Local energies of the spin-(½, 1) XYZ chain with rhombic anisotropy

Each cell n ∈ ℤ has spins aₙ and bₙ of lengths ½ and 1 (ħ = 1), and

H = Σₙ [−aˣₙbˣₙ − bˣₙaˣₙ₊₁ − 0.5 (aʸₙbʸₙ + bʸₙaʸₙ₊₁) − 1.5 (aᶻₙbᶻₙ + bᶻₙaᶻₙ₊₁) − 0.25 [(bˣₙ)² − (bʸₙ)²]].

Bound the ground-state energy per cell, e, by Barta's inequality with Jastrow functions.

Bounds are rounded outwards (lower ones down, upper ones and ⟨H⟩ up). Gaps come from the printed bounds.

No off-diagonal element in the z basis is positive. The ground state is then nonnegative, so for any ψ > 0, e is an average of the local energy Hψ/ψ per cell over configurations, and at least its minimum. For spins of length s and z component m, put ψ = φ Π √binomial(2s, s + m). A step from m to m ± 1 then contributes s ∓ m in place of a square root. A pattern lists the sites in the order a₁, b₁, a₂, … and repeats. In patterns, +, 0 and − are m = 1, 0 and −1.

For φ = 1 the local energy is −2.25 on ↑+, −1 on ↑0, −0.25 on ↑−, −1.625 on ↑+↑0 and −1.25 on ↑+↑−, and a search of all patterns finds nothing lower than −2.25.

For φ = Πₙ u^((bᶻₙ)²), lowering aᶻₙ and lowering bᶻₙ multiplies φ by u^(−2bᶻₙ + 1); lowering aᶻₙ and raising bᶻₙ, by u^(2bᶻₙ + 1); lowering bᶻₙ and lowering aᶻₙ₊₁, by u^(−2bᶻₙ + 1); lowering bᶻₙ and raising aᶻₙ₊₁, by u^(−2bᶻₙ + 1); lowering bᶻₙ twice, by 1 (with the values before the move).

pattern | local energy | at u = 2
↑+ | −1.75 − 0.5u⁻¹ | −2.0000
↑0 | −u | −2.0000
↑− | 1.25 − 1.5u⁻¹ | 0.5000
↑+↑0 | −0.875 − 0.25u⁻¹ − 0.5u | −2.0000

Each piece of the local energy depends on at most two consecutive spins, so a configuration is a path through overlapping words, and the lowest is a cycle. The table shows a few, including the lowest from a search of them all, the pattern ↑+, so e ≥ −2.

For φ = Πₙ u^(2 (aᶻₙbᶻₙ + bᶻₙaᶻₙ₊₁)) v^((bᶻₙ)²), lowering aᶻₙ and lowering bᶻₙ multiplies φ by u^(−2bᶻₙ₋₁ − 2bᶻₙ − 2aᶻₙ₊₁ + 1) v^(−2bᶻₙ + 1); lowering aᶻₙ and raising bᶻₙ, by u^(−2bᶻₙ₋₁ − 2bᶻₙ + 2aᶻₙ₊₁ − 1) v^(2bᶻₙ + 1); lowering bᶻₙ and lowering aᶻₙ₊₁, by u^(−2aᶻₙ − 2bᶻₙ − 2bᶻₙ₊₁ + 1) v^(−2bᶻₙ + 1); lowering bᶻₙ and raising aᶻₙ₊₁, by u^(−2aᶻₙ + 2bᶻₙ + 2bᶻₙ₊₁ − 1) v^(−2bᶻₙ + 1); lowering bᶻₙ twice, by u^(−4aᶻₙ − 4aᶻₙ₊₁).

pattern | local energy | at u = 9/7, v = 5/3
↑+ | −1.5 − 0.5u⁻⁴v⁻¹ − 0.25u⁻⁴ | −1.7013
↑0 | −v | −1.6667
↑− | 1.5 − 1.5u⁴v⁻¹ − 0.25u⁴ | −1.6425
↑+↑0 | −0.75 − 0.125u⁻⁴ − 0.25u⁻²v⁻¹ − 0.5u⁻²v | −1.3906
↑0↑− | 0.75 − 0.75u²v⁻¹ − 0.5u²v − 0.125u⁴ | −1.713005

With words of four spins, the search finds no cycle below the pattern ↑0↑−, so e ≥ −1.7131.

For φ = Πₙ u^(2 (aᶻₙbᶻₙ + bᶻₙaᶻₙ₊₁)) v^(2 aᶻₙaᶻₙ₊₁) w^((bᶻₙ)²) t^(bᶻₙbᶻₙ₊₁):

pattern | local energy | at u = 22/17, v = 25/24, w = 12/7, t = 6/5
↑+ | −1.5 − 0.5u⁻⁴v⁻²w⁻¹t⁻² − 0.25u⁻⁴t⁻⁴ | −1.6095
↑0 | −v⁻²w | −1.5799
↑− | 1.5 − 1.5u⁴v⁻²w⁻¹t⁻² − 0.25u⁴t⁻⁴ | −0.4088
↑+↑0 | −0.75 − 0.125(u⁻⁴ + u⁻²v⁻²wt⁻²) − 0.25u⁻²v⁻²w⁻¹ − 0.375u⁻²v⁻²wt² | −1.4661
↑+↑− | −0.125(u⁻⁴t⁴ + u⁴t⁴) − v⁻²w⁻¹t² | −1.5936
↑0↓0 | −0.75u⁻²v²w − 0.25u²v²w | −1.61182
↑0↓+↓0 | 0.5 − 0.25(u⁻²v²wt + wt⁻¹) − 0.5u²w⁻¹ − (1/12)(u²v²wt⁻¹ + u⁴ + u⁴wt) | −1.6097

With words of six spins, the search finds no cycle below the pattern ↑0↓0, so e ≥ −1.6119.

A matrix-product state of bond dimension 16 gives e ≤ −1.5600. Each row below optimizes one factor for every product of z components of its type and of even degree. Distances count places in the order above. The factors printed above were simplified, so a row of the same type can do better. A gap is the distance to −1.5600 as a fraction of |e| ≈ 1.5600.

products | factors | e ≥ | gap | some lowest patterns | ⟨H⟩ in ψ | time
one site | 1 | −2 | 28% | ↑+, ↓0 | −0.99999 | 0.01 s
pairs, distance ≤ 1 | 3 | −1.703 | 9.2% | ↑+, ↑0, ↓0 | −1.316 | 0.01 s
pairs, distance ≤ 2 | 5 | −1.609 | 3.1% | ↑+, ↑+↑−, ↑0↓0 | −1.371 | 0.03 s
pairs, distance ≤ 3 | 7 | −1.592 | 2.1% | ↑+, ↓−, ↑+↑− | −1.408 | 0.04 s
pairs, distance ≤ 4 | 9 | −1.581 | 1.3% | ↑+, ↓−, ↑0↓0 | −1.420 | 0.2 s
degree ≤ 4, distance ≤ 2 | 9 | −1.588 | 1.8% | ↑+, ↑0, ↓+ | −1.403 | 0.04 s
degree ≤ 4, distance ≤ 3 | 19 | −1.577 | 1.1% | ↑+, ↑0, ↓+ | −1.441 | 0.1 s

So local energies and that state give −1.577 ≤ e ≤ −1.5600. The lower bound comes from the optimized factors of the row “degree ≤ 4, distance ≤ 3”, by a separate certificate that is not printed. For comparison, locally translation-invariant density matrices on six spins give e ≥ −1.5619 (0.4 s), a gap of 0.0019, which is 8.9 times narrower than the 0.0170 of local energies. Altogether, with those density matrices, −1.5619 ≤ e ≤ −1.5600.